Which of P, Q, G, T1 and T2 are needed: 10 electrons in 8 orbitals of Cu(CN)₂⁻

Cu(CN)₂⁻, bent to 120°. It lies in the yz plane. Bond lengths in Å: Cu–C4 1.83; C4–N5 1.17. We keep 10 electrons in 8 localized RHF/def2-SVP orbitals, and freeze the other 46. Filled in the mean field: 1 = sp(N5), 2 = σ(Cu–C4), 3 = dyz(Cu), 4 = π(C4–N5), 5 = πx(C4–N5). Empty: 6 = πx*(C4–N5), 7 = π*(C4–N5), 8 = outer sp(N5). Outer orbitals lie beyond the valence shells.

H = Σ h_pq E_pq + ½ Σ (pq|rs)(E_pq E_rs − δ_qr E_ps), where E_pq = a_p†a_q + b_p†b_q, and a and b annihilate up and down electrons. Our bounds are for this finite model, defined by these rounded integrals, with h_pq = h_qp, (pq|rs) = (qp|rs) = (rs|pq) and all others zero. Repulsion integrals under 6 were replaced by their mean field. All energies are in millihartree.
h11 = −3817, h22 = −3693, h33 = −3221, h44 = −3782, h55 = −3777, h66 = −3544, h77 = −3536, h88 = −2374, h12 = 29, h13 = −2, h14 = −1, h18 = 596, h23 = −121, h24 = −2, h28 = 9, h34 = 19, h37 = 27, h38 = −15, h47 = 129, h56 = 134, h78 = 1
(11|11) = 747, (11|22) = 253, (11|33) = 158, (11|44) = 482, (11|55) = 479, (11|66) = 479, (11|77) = 475, (11|88) = 604, (22|22) = 604, (22|33) = 370, (22|44) = 374, (22|55) = 376, (22|66) = 442, (22|77) = 444, (22|88) = 234, (33|33) = 986, (33|44) = 211, (33|55) = 212, (33|66) = 244, (33|77) = 250, (33|88) = 154, (44|44) = 520, (44|55) = 477, (44|66) = 478, (44|77) = 513, (44|88) = 413, (55|55) = 518, (55|66) = 514, (55|77) = 476, (55|88) = 410, (66|66) = 549, (66|77) = 505, (66|88) = 408, (77|77) = 547, (77|88) = 405, (88|88) = 526
(14|14) = 40, (15|15) = 40, (16|16) = 50, (17|17) = 49, (18|18) = 134, (23|23) = 8, (24|24) = 23, (25|25) = 24, (26|26) = 51, (27|27) = 51, (37|37) = 6, (45|45) = 21, (46|46) = 14, (47|47) = 146, (48|48) = 15, (56|56) = 147, (57|57) = 14, (58|58) = 15, (67|67) = 22, (68|68) = 16, (78|78) = 16
(11|18) = −187, (11|34) = 8, (11|37) = −14, (11|47) = −165, (11|56) = −166, (22|18) = −18, (22|23) = 28, (22|28) = −9, (22|34) = −8, (22|37) = −7, (22|47) = 111, (22|56) = 111, (33|18) = −7, (33|23) = −10, (33|37) = 55, (33|38) = 15, (33|47) = 50, (33|56) = 49, (44|18) = −90, (44|23) = 10, (44|37) = −15, (44|47) = −49, (44|56) = −43, (55|18) = −89, (55|23) = 10, (55|37) = −13, (55|47) = −40, (55|56) = −47, (66|18) = −99, (66|23) = 15, (66|28) = −7, (66|37) = −13, (66|47) = −14, (66|56) = −15, (77|18) = −97, (77|23) = 15, (77|28) = −7, (77|37) = −15, (77|47) = −11, (77|56) = −12, (88|18) = −131, (88|34) = 6, (88|37) = −12, (88|47) = −125, (88|56) = −126
(14|17) = −42, (14|78) = 13, (15|16) = −42, (15|68) = 13, (16|26) = −13, (16|58) = 8, (16|68) = −14, (17|27) = −13, (17|48) = 8, (17|78) = −14, (18|47) = 66, (18|56) = 67, (23|27) = −8, (23|47) = 7, (23|56) = 7, (24|27) = 33, (25|26) = 33, (28|47) = −6, (28|56) = −6, (34|47) = −7, (34|56) = −6, (45|67) = 18, (46|57) = 14, (47|56) = 118, (48|78) = −12, (58|68) = −12

We want the energy E of the lowest singlet to within 2. In which order should the standard conditions be added, and which make others redundant? The variational 2-RDM (two-electron reduced density matrix) lower bound, or bootstrap, is a semidefinite program. Its unknowns are the one- and two-body moments (expectation values), and it minimizes ⟨H⟩ under conditions that the true state meets. The moments that it finds, the minimizer, need not be those of any state. They can be taken real, and averaged over spin rotations and the changes of orbitals' signs that leave H unchanged. They obey the sum rules ⟨N⟩ = 10, ⟨E_pq N⟩ = 10⟨E_pq⟩ and ⟨S²⟩ = 0, with ⟨b_p†a_q S₊⟩ = 0 since S₊ = Σ a_p†b_p annihilates a singlet. The usual conditions are ⟨O†O⟩ ≥ 0 for every O that removes two electrons (the P condition), adds two (Q) or moves one (G), and each splits into a singlet and a triplet block by the spin of O. We start with G alone. We leave aside doublet T2, which is by far the largest block. At each step we try several further conditions, and keep the cheapest that meets the target, or else the cheapest that gains at least three quarters as much as the best.

For orbital 1, say, α1 = a1†a1, β1 = b1†b1, α1′ = 1 − α1, n1 = E11, m1 = 2 − n1, and z1 and d1 project on zero and double occupation. A configuration lists the number of electrons in each orbital. The upper bound comes from a trial state, here the lowest singlet eigenvector, at −20046.848. Its main configurations, with their weights rounded down, are 22222000 93.3%, 22211110 2.1%, 22220200 1.5%, 22202020 1.4%, 02222002 0.31%, 12221101 0.23%. Numbers are computed in floating point unless they are called proved. Proved bounds are rounded outwards. Unproved energies and gains can be off by 1 in their last digit, as we round them so that they add up. Working uses the printed numbers, an expectation value given without working uses the unrounded moments, and a 0 may be a small number rounded.

Step 1. G alone gives −20085.813, which leaves a gap of 38.965. We show a few of the moments, rounded, in units of 10⁻³. We mostly pick ones that differ a lot from the trial state's, or that a test below depends on.
moment | meaning | trial state | minimizer
m3 | holes in dyz(Cu) | 0 | 36
z3 | dyz(Cu) empty | 0 | −17
m1n8 | holes in sp(N5) times electrons in outer sp(N5) | 19 | 49
n6n7 | electrons in πx*(C4–N5) times electrons in π*(C4–N5) | 28 | 136
E62² | a pair from σ(Cu–C4) to πx*(C4–N5) | −69 | −279
E72² | a pair from σ(Cu–C4) to π*(C4–N5) | −70 | −278
E74² | a pair from π(C4–N5) to π*(C4–N5) | −244 | −337
Against the trial state, the minimizer changes the terms of H that move no electrons by +36.58. Among the others, it saves most on moving a pair from π(C4–N5) to π*(C4–N5) (−13.61), then a pair from πx(C4–N5) to πx*(C4–N5) (−13.23), then a pair from sp(N5) to outer sp(N5) (−13.22).
With K = n6 + n7 + n8 electrons excited, ⟨K(K − 1)⟩/⟨K⟩ would be 1 for double excitations alone. It is 1.12 in the trial state and 2.53 in the minimizer, whose excitations come in larger bunches.

To find the numbered tests, we scan thousands of simple inequalities at the minimizer, and pick a few that it breaks, favouring short ones with a large estimated gain.

(1) This tests the amplitude for moving a pair from σ(Cu–C4) to πx*(C4–N5) with the Q operators u = a2†b2†, v = a6†b6† and w = a7†b7†.
⟨u†u⟩ = ⟨α2′β2′⟩ = 8
⟨v†v⟩ = ⟨α6′β6′⟩ = ⟨1 − α6 − β6 + α6β6⟩ = 1000 − 54 − 54 + 46 = 938
⟨w†w⟩ = ⟨α7′β7′⟩ = ⟨1 − α7 − β7 + α7β7⟩ = 1000 − 54 − 54 + 46 = 938
⟨u†v⟩ = ⟨a6†b6†b2a2⟩ = −140
⟨u†w⟩ = ⟨a7†b7†b2a2⟩ = −139
⟨v†w⟩ = ⟨a7†b7†b6a6⟩ = 11
For O = 9u + v + w, ⟨O†O⟩ = 81(8) + 938 + 938 + 18(−140) + 18(−139) + 2(11) = −2476, which is impossible. The trial state gives 892.

(2) X = m1 + m3 − n8, or 4 less the electrons in sp(N5), dyz(Cu) and outer sp(N5), takes integer values, so X² ≥ X.
⟨X⟩ = ⟨m1 + m3 − n8⟩ = 41 + 36 − 20 = 57
⟨X²⟩ = ⟨m1 + m3 + n8 + 2 z1 + 2 z3 + 2 d8 + 2 m1m3 − 2 m1n8 − 2 m3n8⟩ = 41 + 36 + 20 + 2(16) + 2(−17) + 2(10) + 2(1) − 2(49) − 2(1) = 17
⟨½X(X − 1)⟩ = ½(17) − ½(57) = −20, which is impossible. The trial state gives 2.4.

Erdahl's T1 condition is ⟨O†O + OO†⟩ ≥ 0 for any sum O of products of three annihilators. The three-body terms cancel. T2 is like T1, but for products of a creator followed by two annihilators. Doublet or quartet limits O to that spin.
A condition's cost is its number of Lagrange multipliers: one for an equation or inequality, and r(r + 1)/2 for each spin block with r rows, which makes 6304 for P, Q and G. Its least eigenvalue is that of its matrix at the current minimizer, in the moments' units, with a row for each distinct product of operators. Its gain is the rise in the bound when we add it and solve again.
condition | cost | least eigenvalue | gain
singlet P | 666 | −94 | 11.582
triplet P | 406 | −2.5 | 0.997
singlet Q | 666 | −127 | 27.215
triplet Q | 406 | −9.4 | 7.172
doublet T1 | 14196 | −119 | 31.489
quartet T1 | 1596 | −9.4 | 3.691
quartet T2 | 25200 | −44 | 29.757
We keep singlet Q, and the gap falls to 11.750.

Step 2. The unit is now 10⁻⁴.
moment | meaning | trial state | minimizer
m1 | holes in sp(N5) | 167 | 289
z1 | sp(N5) empty | 56 | 138
m1n8 | holes in sp(N5) times electrons in outer sp(N5) | 187 | 393
E51² | a pair from sp(N5) to πx(C4–N5) | 98 | 242
E81² | a pair from sp(N5) to outer sp(N5) | −1158 | −1667
⟨K(K − 1)⟩/⟨K⟩ is 1.68, against 1.12 in the trial state.

(3) This tests the amplitude for moving a pair from sp(N5) to πx(C4–N5) with the T1 operators u = a1b1a8, v = a4b4a8 and w = a5b5a8, writing (u,v) for ⟨u†v + vu†⟩.
(u,u) = ⟨α1β1α8 + α1′β1′α8′⟩ = ⟨α8 + α1′β1′ − α1′α8 − β1′α8⟩ = 77 + 138 − 102 − 94 = 19
(v,v) = ⟨α4β4α8 + α4′β4′α8′⟩ = ⟨α8 + α4′β4′ − α4′α8 − β4′α8⟩ = 77 + 207 − 17 − 25 = 242
(w,w) = ⟨α5β5α8 + α5′β5′α8′⟩ = ⟨α8 + α5′β5′ − α5′α8 − β5′α8⟩ = 77 + 215 − 17 − 25 = 250
(u,v) = ⟨a4†b4†b1a1⟩ = 117
(u,w) = ⟨a5†b5†b1a1⟩ = 121
(v,w) = ⟨a5†b5†b4a4⟩ = 82
For O = 4u − v − w, (O,O) = 16(19) + 242 + 250 − 8(117) − 8(121) + 2(82) = −944, which is impossible. The trial state gives 79.

(4) This tests the spins and occupations of sp(N5) and outer sp(N5) with the P operators u = a1b8 and v = b1a8.
⟨u†u⟩ = ⟨α1β8⟩ = ⟨β8 − α1′β8⟩ = 77 − 94 = −17, which is already impossible
⟨v†v⟩ = ⟨β1α8⟩ = ⟨α8 − β1′α8⟩ = 77 − 94 = −17, which is already impossible
⟨u†v⟩ = ⟨−a1†b8†b1a8⟩ = −8
For O = u + v, ⟨O†O⟩ = −17 + (−17) + 2(−8) = −50, which is impossible. The trial state gives 4.5.

condition | cost | least eigenvalue | gain
singlet P | 666 | −194 | 2.077
triplet P | 406 | −32 | 1.813
triplet Q | 406 | −40 | 1.339
doublet T1 | 14196 | −198 | 8.114
quartet T1 | 1596 | −32 | 1.927
quartet T2 | 25200 | −82 | 7.673
The last addition has raised the gain of triplet P from 0.997 to 1.813. We keep doublet T1, and the gap falls to 3.636.

Step 3. The unit is now 10⁻⁵.
moment | meaning | trial state | minimizer
n6 | electrons in πx*(C4–N5) | 6336 | 6950
n7 | electrons in π*(C4–N5) | 6163 | 6746
z1 | sp(N5) empty | 561 | 705
m2m3 | holes in σ(Cu–C4) times holes in dyz(Cu) | 1 | −158
E74E65 | electrons from π(C4–N5) to π*(C4–N5) and from πx(C4–N5) to πx*(C4–N5) | −27939 | −29785

(5) This tests the amplitude for moving an electron from sp(N5) to σ(Cu–C4) with the Q operators u = b2†b3† and v = b1†b3†.
⟨u†u⟩ = ⟨β2′β3′⟩ = −53, which is already impossible
⟨v†v⟩ = ⟨β1′β3′⟩ = 5
⟨u†v⟩ = ⟨−b2†b1β3′⟩ = −41
For O = 2u + v, ⟨O†O⟩ = 4(−53) + 5 + 4(−41) = −371, which is impossible. The trial state gives 0.1.

(6) This tests the amplitude for moving an electron from sp(N5) to σ(Cu–C4) with the T2 operators u = b1†a1a8, v = b2†a1a8 and w = b5†a1a6.
(u,u) = ⟨α1β1′α8 + α1′β1α8′⟩ = ⟨α1′ − α1′β1′ − α1′α8 + β1′α8⟩ = 938 − 705 − 610 + 372 = −5, which is already impossible
(v,v) = ⟨α1β2′α8 + α1′β2α8′⟩ = ⟨α1′ − α1′β2′ − α1′α8 + β2′α8⟩ = 938 − 104 − 610 + 15 = 239
(w,w) = ⟨α1β5′α6 + α1′β5α6′⟩ = ⟨α1′ − α1′β5′ − α1′α6 + β5′α6⟩ = 938 − 180 − 353 + 1867 = 2272
(u,v) = ⟨b2†b1α1′ − b2†b1α8⟩ = 87 − (−15) = 102
(u,w) = ⟨−a8†b5†b1a6⟩ = 217
(v,w) = ⟨−a8†b5†b2a6⟩ = −1
For O = 10u − 3v − w, (O,O) = 100(−5) + 9(239) + 2272 − 60(102) − 20(217) + 6(−1) = −6543, which is impossible. The trial state gives 1842.

condition | cost | least eigenvalue | gain
singlet P | 666 | −34 | 0.076
triplet P | 406 | −16 | 0.027
triplet Q | 406 | −86 | 0.129
quartet T1 | 1596 | −18 | 0.049
quartet T2 | 25200 | −127 | 0.894
The last addition has cut the gain of singlet P from 2.077 to 0.076. We keep quartet T2, and the gap falls to 2.742.

In one more step we solve with 4 conditions, but the one that we would keep narrows the gap by only 2%. We stop without it.

The bound falls short of the target.

T2′ extends T2 by letting each of its two squares add its own single annihilators, on any of the same orbitals, to O.
We are left with singlet G, triplet G, singlet Q, doublet T1 and quartet T2, which cost 44222 and leave 2.742. For comparison, P, Q and G leave 6.793, and all nine blocks leave 2.685. Adding all of T2′ to those, at a cost of 164856, would leave 0.717.

For the conditions that we kept, the Lagrange multipliers write H as a constant plus terms with nonnegative expectation values (a sum-of-squares certificate, too long to print). Rounding them and the trial state, checking in exact arithmetic and rounding the result outwards proves −20049.591 ≤ E ≤ −20046.847.
Evaluating the certificate in the trial state shows where the remaining gap is, rounded so as to add up: 1.401 in singlet G, 0.048 in triplet G, 0.422 in singlet Q, 0.283 in doublet T1 and 0.588 in quartet T2.